Bounds on the width of the lowest band of a planar rotor in the potential 6 cos 2φ − 10 cos 3φ

A planar rotor has H = (n − g)² + V in units of its rotational constant, with V = 6 cos 2φ − 10 cos 3φ and n = −i d/dφ on functions of period 2π. A flux of g quanta threads its ring. V has local minima of −13.5 at φ ≈ ±1.99; a local minimum of −4.00 at φ = 0; local maxima of 7.69 at φ ≈ ±0.915; a local maximum of 16.0 at φ = π. Bound the width of the lowest band, Δ, which is the ground energy at g = ½ minus that at g = 0.

Bounds, including derived ones, are rounded outwards (lower ones down, upper ones up). The relative width of Δ's interval comes from the printed numbers.

Gauging g away makes ψ periodic at g = 0 and antiperiodic at g = ½. Let E₀ be the lowest periodic level, and E₊ and E₋ the lowest even and odd antiperiodic ones, so that Δ = min(E₊, E₋) − E₀. In z = cos φ, V = −40z³ + 12z² + 30z − 6. Each of these states has the sign of a known function G, so μₜ = ∫zᵗ Gψ dφ are moments of a positive measure (Handy and Bessis). Write (H − E)Gh = GR, with primes for d/dz. Then ∫GRψ = 0 for h = zᵗ is their recursion, and their Hankel minors are nonnegative.
For E₀, with G = 1 and μ₀ = 1:
  R = (z² − 1)h″ + zh′ + (−40z³ + 12z² + 30z − 6 − E)h
  −40μₜ₊₃ + 12μₜ₊₂ + 30μₜ₊₁ + [(t² − 6) − E]μₜ − t(t − 1)μₜ₋₂ = 0
  μ₃ = −0.15 − 0.025E + 0.75μ₁ + 0.3μ₂
  μ₄ = (−18 − 3E + 40μ₁ − 10Eμ₁ + 336μ₂)/400
  μ₅ = (−352 − 42E + 1185μ₁ − 15Eμ₁ + 854μ₂ − 50Eμ₂)/2000
  μ₂μ₄ − μ₃² = (−36 − 12E − E² + 360μ₁ + 60Eμ₁ + 72μ₂ + 12Eμ₂ − 900μ₁² − 560μ₁μ₂ − 40Eμ₁μ₂ + 1200μ₂²)/1600 ≥ 0
For E₊, with G = cos(φ/2) and μ₀ = 1:
  R = (z² − 1)h″ + (2z − 1)h′ + (−40z³ + 12z² + 30z − 5.75 − E)h
  −40μₜ₊₃ + 12μₜ₊₂ + 30μₜ₊₁ + [0.25(4t² + 4t − 23) − E]μₜ − tμₜ₋₁ − t(t − 1)μₜ₋₂ = 0
  μ₃ = (−23 − 4E + 120μ₁ + 48μ₂)/160
  μ₄ = (−109 − 12E + 210μ₁ − 40Eμ₁ + 1344μ₂)/1600
  μ₅ = (−1426 − 168E + 4415μ₁ − 60Eμ₁ + 3866μ₂ − 200Eμ₂)/8000
For E₋, with G = sin(φ/2) and μ₀ = 1:
  R = (z² − 1)h″ + (2z + 1)h′ + (−40z³ + 12z² + 30z − 5.75 − E)h
  −40μₜ₊₃ + 12μₜ₊₂ + 30μₜ₊₁ + [0.25(4t² + 4t − 23) − E]μₜ + tμₜ₋₁ − t(t − 1)μₜ₋₂ = 0
  μ₃ = (−23 − 4E + 120μ₁ + 48μ₂)/160
  μ₄ = (−29 − 12E + 210μ₁ − 40Eμ₁ + 1344μ₂)/1600
  μ₅ = (−1306 − 168E + 5215μ₁ − 60Eμ₁ + 3866μ₂ − 200Eμ₂)/8000

An h with R > 0 contradicts this, and so excludes E. For G = 1 and E = −6,
  h = −z⁷ − 40z⁶ + 60z⁵ + 70z⁴ − 110z³ − 3z² + 57z − 21
  h′ = −7z⁶ − 240z⁵ + 300z⁴ + 280z³ − 330z² − 6z + 57
  h″ = −42z⁵ − 1200z⁴ + 1200z³ + 840z² − 660z − 6
  R = 40z¹⁰ + 1588z⁹ − 2910z⁸ − 3329z⁷ + 5600z⁶ + 2442z⁵ − 3296z⁴ − 756z³ + 606z² + 87z + 6
R is positive for −1 < z < 1, with minimum 0.87 at z ≈ −0.676. Here h changes sign at z ≈ 0.586. Kept only where h < 0, so that hR < 0, the test function is a trial state of energy below E, so E₀ < −6.
For G = sin(φ/2) and E = −8,
  h = −z⁵ + 2z³ − 0.6z + 0.44
  h′ = −5z⁴ + 6z² − 0.6
  h″ = −20z³ + 12z
  R = 40z⁸ − 12z⁷ − 110z⁶ − 8.25z⁵ + 79z⁴ + 23.7z³ − 6.72z² − 1.35z + 0.39
R is positive for −1 < z < 1, with minimum 0.040 at z ≈ −0.401. As h > 0 too, the local energy E + R/h exceeds E, and E₋ > −8 (Barta).
The table has the best bounds found as more moments are used, each with an exactly checked h. Diagonalization guides the search for E.

moments up to | E₀ | E₊ | E₋ | Δ | seconds
z⁴ | [−13.3, 8.1] | [−12.2, 8.1] | [−13.1, 9.3] | ≤ 21.4 | 0.1
z⁶ | [−10.0, 0.8] | [−9.3, 1.2] | [−10.1, 0.8] | ≤ 10.8 | 0.1
z⁸ | [−8.2, −5.5] | [−8.6, −5.1] | [−7.8, −6.1] | ≤ 2.1 | 0.1
z¹⁰ | [−7.45, −6.3] | [−7.15, −6.64] | [−7.21, −6.61] | ≤ 0.81 | 0.1
z¹² | [−7.05, −6.91] | [−6.986, −6.936] | [−7.04, −6.92] | ≤ 0.114 | 0.2
z¹⁶ | [−6.9812, −6.9783] | [−6.9615, −6.9601] | [−6.97975, −6.9787] | ≤ 0.0025 | 0.3
z²⁰ | [−6.9797497, −6.9797448] | [−6.9608669, −6.9608577] | [−6.9793082, −6.9793034] | [0.0004366, 0.0004463] | 0.4
z²⁴ | [−6.979747262, −6.979747193] | [−6.960862078, −6.960862070] | [−6.979305829, −6.979305796] | [0.000441364, 0.000441466] | 0.6

The last interval for Δ has a width of 2.3×10⁻⁴ times its midpoint. At g = ½ the ground state is odd about φ = 0 in this gauge, and the first excitation energy lies in [0.018443718, 0.018443759].

The same method gives Δ as the moment of inertia is scaled, with V and the unit of energy kept. The factor 3 was not tried, as diagonalization gives too small a Δ there.

factor | Δ
0.5 | [0.02395911, 0.02395987]
1 | [0.000441364, 0.000441466]
2 | [0.0000014321, 0.0000014360]